Glauber dynamics of a lattice gas on the tetragonal lattice

Every site of the tetragonal lattice (each site has 4 in-plane bonds and 2 interlayer bonds) has a particle (●) or none (○). A configuration's weight has a factor 1/2 per in-plane bond with both ends occupied, 3 per interlayer bond with both ends occupied and 1/5 per particle. At rate 1 each site is redrawn given the rest. Bound the generator's least nonzero decay rate Δ, for all large periodic systems whose sides are multiples of 6 cells.

All bounds and ranges are rounded outwards (lower limits down, upper ones up). The percentage width comes from the printed bounds.

Dobrushin's bound. A one-site difference between two coupled copies heals at rate 1. It spreads to a neighbour no faster than its influence, the total variation by which it changes that neighbour's law. So Δ ≥ 1 − Σ influence. Throughout, outside neighbours are treated as independent, even if shared or adjacent, which only adds cases. A site's law, as one neighbour (the partner) changes, with one row for each value of its odds:
other neighbours | odds ●:○ without the partner | P(●) if the partner is ●, ○ | influence
in-plane bond (largest only):
in-plane ●●●, interlayer ●● | 9:40 | 9/89, 9/49 | 360/4361
in-plane ●●○, interlayer ●● | 9:20 | 9/49, 9/29 | 180/1421
in-plane ●●○, interlayer ●○ | 3:20 | 3/43, 3/23 | 60/989
in-plane ●○○, interlayer ●● | 9:10 | 9/29, 9/19 | 90/551
in-plane ●○○, interlayer ●○ | 3:10 | 3/23, 3/13 | 30/299
in-plane ○○○, interlayer ●● | 9:5 | 9/19, 9/14 | 45/266
in-plane ○○○, interlayer ●○ | 3:5 | 3/13, 3/8 | 15/104
in-plane ○○○, interlayer ○○ | 1:5 | 1/11, 1/6 | 5/66
interlayer bond (largest only):
in-plane ●●●●, interlayer ● | 3:80 | 9/89, 3/83 | 480/7387
in-plane ●●●○, interlayer ● | 3:40 | 9/49, 3/43 | 240/2107
in-plane ●●○○, interlayer ● | 3:20 | 9/29, 3/23 | 120/667
in-plane ●●○○, interlayer ○ | 1:20 | 3/23, 1/21 | 40/483
in-plane ●○○○, interlayer ● | 3:10 | 9/19, 3/13 | 60/247
in-plane ●○○○, interlayer ○ | 1:10 | 3/13, 1/11 | 20/143
in-plane ○○○○, interlayer ● | 3:5 | 9/14, 3/8 | 15/56
in-plane ○○○○, interlayer ○ | 1:5 | 3/8, 1/6 | 5/24
Here 1 − (4·45/266 + 2·15/56) is about −0.21, so it fails.

Pairs. Minus the generator is a sum H of projectors hₓ = 1 − (conditional average over site x), which commute unless adjacent, so H² ≥ H + Σ{h,h′} over bonds. Also {h,h′} ≥ −c(h + h′), with c the two sites' maximal correlation given the rest. The largest distinct values:
bond | their odds without each other | joint weights | c²
in-plane | 9:5, 9:5 | [[81,90], [90,50]] | 4050²/(171·140·171·140) = 2025/70756
interlayer | 3:5, 3:5 | [[27,15], [15,25]] | 450²/(42·40·42·40) = 225/3136
So the largest c on each bond equals the largest influence, and this gains nothing on Dobrushin.

The coefficient of h may depend on the other sites, which h leaves alone. An exact check shows {h,h′} + ah + a′h′ ≥ 0 with these a, listed by the site's odds without its partner, for partner ●, ○:
interlayer bond: 3:80 → −0.105, 0.364; 1:80 → −0.122, 0.315; 3:40 → −0.06, 0.363; 3:20 → 0.048, 0.281; 3:10 → 0.157, 0.304; 3:5 → 0.263, 0.381; 1:40 → −0.094, 0.292; 1:20 → −0.044, 0.259; 1:10 → 0.016, 0.256; 1:5 → 0.079, 0.292
in-plane bond: 9:40 → 0.261, 0.065; 3:40 → 0.148, 0.03; 9:20 → 0.296, 0.085; 9:10 → 0.283, 0.093; 9:5 → 0.24, 0.077; 1:40 → 0.051, 0.012; 3:20 → 0.178, 0.052; 3:10 → 0.246, 0.076; 3:5 → 0.284, 0.093; 1:20 → 0.079, 0.022; 1:10 → 0.135, 0.039; 1:5 → 0.203, 0.062
Over its bonds, a site's a add up, for example, to 2·0.048 + 2·0.085 + 2·0.283 = 0.832 amid in-plane ●●○○, interlayer ●●; 0.281 − 0.044 + 2·0.052 + 2·0.246 = 0.833 amid in-plane ●●○○, interlayer ●○; 2·0.157 + 3·0.093 + 0.24 = 0.833 amid in-plane ●○○○, interlayer ●●; 0.304 + 0.016 + 3·0.076 + 0.284 = 0.832 amid in-plane ●○○○, interlayer ●○; 2·0.256 + 3·0.039 + 0.203 = 0.832 amid in-plane ●○○○, interlayer ○○; 2·0.263 + 4·0.077 = 0.834 amid in-plane ○○○○, interlayer ●●; 0.381 + 0.079 + 4·0.093 = 0.832 amid in-plane ○○○○, interlayer ●○; 2·0.292 + 4·0.062 = 0.832 amid in-plane ○○○○, interlayer ○○. The largest possible sum is 0.834, so Δ ≥ 0.166.

Clusters. A semidefinite program shares the products in H² among the bonds and the connected sets of k sites, so that each set's Σb{h,h′} + Σah is ≥ 0 for every boundary. Then Δ ≥ 1 − Σa, summed over the sets that contain a site.
k | shapes | boundary cases | Δ ≥ (each a constant) | Δ ≥ (each a depends on the neighbours) | unknowns in the latter | seconds
2 | 2 | 133 | fails (≈ −0.21) | 0.169 | 44 | 0.08
3 | 3 | 2070 | fails (≈ −0.15) | 0.229 | 213 | 6
Without the positive products of non-neighbours, k = 3 gives 0.189.

Upper bound. Δ ≤ ⟨H²⟩/⟨H⟩ for any test function. Take Σεₓuₓ, with u = 1, 0 on ●, ○ and ε changing sign across in-plane bonds only. With dₓ = hₓuₓ, the ratio is 1 + 2Σ_bonds Re(ε*ε′)⟨dd′⟩/Σ_sites |ε|²⟨d²⟩. Each average lies between its extremes over all boundary conditions of a surrounding patch:
patch | ⟨d²⟩ | ⟨dd′⟩ in-plane | ⟨dd′⟩ interlayer | Δ ≤
12 sites (0.04 s) | 0.052 to 0.2 | 0.002 to 0.0207 | −0.0453 to −0.0061 | 0.899
14 sites (0.04 s) | 0.058 to 0.199 | 0.0024 to 0.0206 | −0.0448 to −0.0062 | 0.890
20 sites (2 s) | 0.086 to 0.197 | 0.0038 to 0.0202 | −0.0434 to −0.0077 | 0.845
Per cell, the last is 1 + (−4·0.0038 − 2·0.0077)/(0.197). So 0.229 ≤ Δ ≤ 0.845, a width of 73% of the upper bound.